How low can the energy of Xe₁₃ go?

702 nonrelativistic electrons move in the continuum among 13 fixed point nuclei: 13 of charge 54. All Coulomb terms are included. E is the infimum of the ground-state energy, in hartrees, over all positions of the nuclei at which balls around them don't overlap, of radius 1.4 bohr for Xe. Bound it by hand.

Final and intermediate bounds are rounded outwards (lower ones down, upper ones up), with the constant K rounded down. Gaps come from the printed bounds.

1. The united atom. Drop every repulsion, and give a nucleus of charge Z the share Z/702 of the kinetic energy. The Hamiltonian becomes an average of bare atoms of charge 702, whose shells fill as 2, 8, 18, 32, 50, 72, 98, 128, 162, 132:
E ≥ −246402·(2 + 8/4 + 18/9 + 32/16 + 50/25 + 72/36 + 98/49 + 128/64 + 162/81 + 132/100) ≥ −4760500.

2. The nearest nucleus. By Baxter's inequality the whole potential energy is at least −Σ 109/dᵢ, where dᵢ is electron i's distance from the nearest nucleus. The kinetic energy at density ρ is at least K∫ρ^(5/3) (Lieb–Thirring), with K = 2.23 (Frank, Hundertmark, Jex and Nam), and Kρ^(5/3) − Wρ ≥ −cW₊^(5/2) with c = 0.4(0.6/K)^(3/2). Here c ≤ 0.0559. For W = 109/d − 109/0.27, ∫W₊^(5/2) ≤ 13·(5π²/4)·109^(5/2)·√0.27 ≤ 10340000, so
E ≥ −0.0559·10340000 − 702·109/0.27 ≥ −861500.

3. Neutral balls. By Lieb and Oxford, Σ 1/rᵢⱼ averages at least the Hartree energy D less 1.68∫ρ^(4/3). Since 1.68ρ^(4/3) ≤ 0.08ρ^(5/3) + 0.84²ρ/0.08, that costs 0.84²·702/0.08 ≤ 6192 and leaves K = 2.15, with c ≤ 0.0590. Replace D by its tangent at a set of spherical clouds, each of which screens one nucleus to W = Z(1 − r/R)²/r within a radius R that fits in its ball. By Newton's theorem the clouds' mutual energy cancels the nuclear repulsion. Each cloud's own energy is 2Z²/(3R), and ∫W^(5/2) = (2048π/693)Z^(5/2)√R.
Xe, with R = 0.48: 2·54²/(3·0.48) + 0.0590·(2048π/693)·54^(5/2)·√0.48 ≤ 12190
So E ≥ −13·12190 − 6192 ≥ −164700.

4. Separate atoms as the trial state. For this bound, take the filling 1s² 2p⁶ 2s² 3d¹⁰ 3s² 3p⁶ 4f¹⁴ 4s² 4p⁶ 4d⁴, which needn't be the atom's own. Average over determinants and drop exchange. By Newton's theorem each pair repels by at most ⟨1/r⟩ of its later member, so each subshell sees a point charge Z* and can be hydrogenic. Within a nodeless one there is a further factor 1 − C(4n, 2n)/16ⁿ, at most 5/8 for 1s, 0.73 for 2p, 0.78 for 3d and 0.81 for 4f. Some combination of hydrogenic 3d and 4d is orthogonal to the 3d already chosen, and serves as 4d with energy at most −Z*²/32; likewise for 2s, 3s, 3p, 4s and 4p.
Xe 1s²: Z* = 54 − 5/16 = 53.6875, energy −2·53.6875²/2 ≤ −2882
Xe 2p⁶: Z* = 54 − 2 − 2.5·0.73 = 50.175, energy −6·50.175²/8 ≤ −1888
Xe 2s²: Z* = 54 − 8 − 0.5 = 45.5, energy −2·45.5²/8 ≤ −517
Xe 3d¹⁰: Z* = 54 − 10 − 4.5·0.78 = 40.49, energy −10·40.49²/18 ≤ −910
Xe 3s²: Z* = 54 − 20 − 0.5 = 33.5, energy −2·33.5²/18 ≤ −124
Xe 3p⁶: Z* = 54 − 22 − 2.5 = 29.5, energy −6·29.5²/18 ≤ −290
Xe 4f¹⁴: Z* = 54 − 28 − 6.5·0.81 = 20.735, energy −14·20.735²/32 ≤ −188
Xe 4s²: Z* = 54 − 42 − 0.5 = 11.5, energy −2·11.5²/32 ≤ −8.2
Xe 4p⁶: Z* = 54 − 44 − 2.5 = 7.5, energy −6·7.5²/32 ≤ −10
Xe 4d⁴: Z* = 54 − 50 − 1.5 = 2.5, energy −4·2.5²/32 ≤ −0.78
Adding the atoms, E ≤ −13·6817.98 ≤ −88600.

Result: −164700 ≤ E ≤ −88600. Relative to the trial state's total binding, 88600, the gaps are 5273% (united atom), 872% (Baxter and Lieb–Thirring) and 85.9% (neutral balls).